Weighted clusters for the spin-1/2 XXZ model on the stacked anisotropic triangular lattice, J = (1, 0.5, 0.6), Δ = −0.5

Spins 1/2 sit on the infinite stacked anisotropic triangular lattice (identical layers directly above each other). Its 3D cell has one site (A), and A(0,1,0) is A shifted by (0,1,0) cells. Each cell's four bonds form three symmetry classes:
class 1, J₁ = 1: A–A(0,1,0), A–A(1,−1,0) (in a layer, making sheets)
class 2, J₂ = 0.5: A–A(1,0,0) (in a layer, making chains)
class 3, J₃ = 0.6: A–A(0,0,1) (between layers, making chains)
H = Σ J (SˣᵢSˣⱼ + SʸᵢSʸⱼ + Δ SᶻᵢSᶻⱼ) counts each bond once, with Δ = −0.5 and ħ = 1. Bound the ground-state energy per site, e.

Bounds are rounded outwards (lower ones down, upper ones up), and a tiny safety margin can shift even round values. Unless stated otherwise, gaps and percentages come from the printed numbers.

Let t₁, t₂, t₃ be the means of ⟨SˣSˣ + SʸSʸ⟩ over each class and z₁, z₂, z₃ those of ⟨SᶻSᶻ⟩ over each class. Then e = 2t₁ + 0.5 t₂ + 0.6 t₃ − z₁ − 0.25 z₂ − 0.3 z₃. One bond splits by its total Sᶻ, with levels −0.375, 0.625, −0.125 in class 1; −0.1875, 0.3125, −0.0625 in class 2; −0.225, 0.375, −0.075 in class 3. Term by term, e ≥ −2 × 0.375 − 0.1875 − 0.225 = −1.1625.

Any state bounds e from above. These repeat a unit along the given cell vectors, perhaps with commuting or disjoint gates on top, so that interval arithmetic can evaluate them on the infinite lattice.
optimized unit | repeated by | e ≤
two unentangled spins | (1,0,0) (0,1,1) (0,1,−1) | −0.525 + 10⁻⁶
two spins with 8 commuting gates exp(−iθSᶻSᶻ), one a bond, in local axes | (1,0,0) (0,1,1) (0,1,−1) | −0.5397
one 16-site cluster | (3,−2,0) (1,2,0) (0,0,2) | −0.5345
one 12-site cluster joined by three 4-site gates | (2,−2,0) (1,2,0) (0,0,2) | −0.5389

For Anderson's cluster bound, spread one cell's total couplings, 2 for t₁, 0.5 for t₂, 0.6 for t₃, −1 for z₁, −0.25 for z₂ and −0.3 for z₃, over the matching terms in a cluster, to make an operator W. Averaged over its symmetry copies, ⟨W⟩ = e in the ground state, so e ≥ λ for its lowest eigenvalue λ. The weights can be tuned, and other terms added with weights that cancel over equivalent places, since neither changes that average. These are six of 46 clusters tried with tuned weights, each the best trade-off of bound and simplicity in its size range, except V, picked as a weaker contrast:
I, a square with two of its 20 neighbours: A, A(1,0,0), A(1,0,1), A(0,0,1), A(0,1,0), A(0,1,1)
II, a triangle with five of its 15 neighbours: A, A(1,0,0), A(0,1,0), A(1,−1,0), A(1,1,0), A(−1,1,0), A(0,1,1), A(0,1,−1)
III, A with its eight neighbours: A, A(1,0,0), A(−1,0,0), A(0,0,1), A(0,0,−1), A(0,1,0), A(0,−1,0), A(1,−1,0), A(−1,1,0)
IV, A with its eight neighbours and two further sites: A, A(1,0,0), A(−1,0,0), A(0,0,1), A(0,0,−1), A(0,1,0), A(0,−1,0), A(1,−1,0), A(−1,1,0), A(1,−2,0), A(−1,2,0)
V, a class-3 bond with ten of its 14 neighbours: A, A(0,0,1), A(0,0,−1), A(0,0,2), A(0,1,0), A(0,−1,0), A(1,−1,0), A(−1,1,0), A(0,1,1), A(0,−1,1), A(1,−1,1), A(−1,1,1)
VI, a class-1 bond with its twelve neighbours: A, A(0,1,0), A(1,0,0), A(−1,1,0), A(1,−1,0), A(−1,2,0), A(−1,0,0), A(1,1,0), A(0,−1,0), A(0,2,0), A(0,0,1), A(0,0,−1), A(0,1,1), A(0,1,−1)

The table has certified lower bounds on e, with the number of free weights in brackets. The gap is from a row's best bound to the best trial state's energy, relative to that energy's magnitude, 0.5397.
cluster | sites | bonds by class | equal weights | tuned weights | added pair terms | added four-site terms | gap | seconds
I | 6 | 4+2+3 | −0.6059 | −0.5867 (2) | none free | −0.5858 (3) | 8.5% | 0.4
II | 8 | 6+3+2 | −0.5938 | −0.5752 (6) | none free | −0.5750 (9) | 6.5% | 0.6
III | 9 | 8+4+2 | −0.5995 | −0.5646 (4) | none free | −0.5645 (7) | 4.6% | 1
IV | 11 | 12+4+2 | −0.5832 | −0.5623 (6) | −0.5613 (10) | −0.5611 (74) | 4.0% | 3
V | 12 | 8+4+7 | −0.5768 | −0.5712 (4) | −0.5702 (6) | not run | 5.7% | 1
VI | 14 | 15+6+4 | −0.5925 | −0.5574 (18) | −0.5538 (40) | not run | 2.6% | 21
On VI, tuned weights close 66% of the gap from −0.5925 and added pair terms 6.8%. The 11 sites of IV beat the 12 of V by 0.0091.

Number the sites of IV from 1 to 11. Each row's terms share its weight evenly.
for | terms | equal weight | mean in a ground state of that W | tuned weight
t₁ | 1–6, 1–7, 1–8, 1–9 | 2/3 | −0.232 | 1.68
t₁ | 2–6, 2–8, 3–7, 3–9 | 2/3 | −0.325 | 0.15
t₁ | 6–11, 7–10, 8–10, 9–11 | 2/3 | −0.276 | 0.17
t₂ | 1–2, 1–3 | 0.25 | 0.192 | −0.04
t₂ | 6–9, 7–8 | 0.25 | 0.176 | 0.54
t₃ | 1–4, 1–5 | 0.6 | −0.317 | 0.6
z₁ | 1–6, 1–7, 1–8, 1–9 | −1/3 | −0.024 | −0.85
z₁ | 2–6, 2–8, 3–7, 3–9 | −1/3 | −0.087 | −0.11
z₁ | 6–11, 7–10, 8–10, 9–11 | −1/3 | −0.053 | −0.04
z₂ | 1–2, 1–3 | −0.125 | 0.014 | −0.47
z₂ | 6–9, 7–8 | −0.125 | 0.027 | 0.22
z₃ | 1–4, 1–5 | −0.3 | −0.069 | −0.3
Equal weights let t₁ be −0.325 on 2–6 but −0.232 on the equivalent 1–6. Tuning gives these two terms the weights 0.038 and 0.42, and both means become −0.274 in a mixture of the tuned W's lowest states. For total Sᶻ = 1/2, 3/2, 5/2, 7/2, 9/2, W's lowest levels are −0.5623, −0.5600, −0.5561, −0.5235, −0.4778, and no other sector goes below the least of them. With these rounded weights, interval Cholesky factorization proves W ≥ −0.5623, so e ≥ −0.5623.

That optimum still tells apart operators that the lattice makes equivalent. Added terms equalize the sets (a) and (b) in turn, each the best of up to four tried, using two of the four further free weights.
set | added terms | mean just before its turn | weight
(a) | SˣSˣ + SʸSʸ on 1–10, 1–11 | 0.253 | −0.098
(a) | SˣSˣ + SʸSʸ on 6–8, 7–9 | 0.294 | 0.098
(b) | Sᶻ₁Sᶻ₁₀, Sᶻ₁Sᶻ₁₁ | −0.021 | −0.061
(b) | Sᶻ₆Sᶻ₈, Sᶻ₇Sᶻ₉ | −0.016 | 0.061
The twelve earlier weights are now 1.642, 0.384, −0.026, 0.038, 0.462, 0.6, −0.787, −0.321, 0.108, −0.466, 0.216, −0.3. With this rounding, W ≥ −0.5614, so e ≥ −0.5614, a gain of 0.0009. With unrounded weights, the two steps bring 79% and 21% of the gain. The table's −0.5613 comes from a separate certificate, with all ten free weights tuned to seven decimals.

The best lower bound is the table's entry for VI with added pair terms, whose certificate isn't printed. So −0.5538 ≤ e ≤ −0.5397, which is 0.0147 to 0.0288 below the unentangled state's −0.525. Diagonalizing 16 sites with periods (2,−2,−1) (1,2,−1) (1,0,2) gives an uncertified −0.4426, which the upper bound rules out for the infinite lattice.
uncertified mean | optimum of cluster VI | best trial state | difference × coefficient in e
t₁ | −0.2719 | −0.2588 | 0.0262
t₂ | 0.2294 | 0.2306 | 0.0006
t₃ | −0.2691 | −0.2542 | 0.0089
z₁ | −0.0318 | −0.0160 | −0.0158
z₂ | 0.0089 | 0.0158 | −0.0017
z₃ | −0.0244 | −0.0101 | −0.0043
The last column adds up to 0.0139, which differs from cluster VI's gap of 0.0141 owing to rounding.

Retuning cluster IV, without added terms, at other values of Δ gives these bounds, beside some of its uncertified means:
Δ | e ≥ | z₁ | z₂ | z₃
−1.1 | −0.8526 | 0.25 | 0.25 | 0.25
−0.9 | −0.6976 | 0.25 | 0.25 | 0.25
−0.7 | −0.5495 | 0.02 | 0.06 | −0.01
−0.3 | −0.5811 | −0.04 | 0.01 | −0.03
−0.1 | −0.6016 | −0.05 | 0.01 | −0.03
0.3 | −0.6475 | −0.05 | 0.01 | −0.03
Used as a trial state at another Δ, the original ground state has energy e + (2z₁ + 0.5 z₂ + 0.6 z₃)(Δ + 0.5), which can't be below that row's bound. Since e ≤ −0.5397, Δ = 0.3 gives 2z₁ + 0.5 z₂ + 0.6 z₃ ≥ (−0.6475 + 0.5397)/0.8 ≥ −0.135 and Δ = −0.7 gives 2z₁ + 0.5 z₂ + 0.6 z₃ ≤ (−0.5495 + 0.5397)/(−0.2) ≤ 0.049.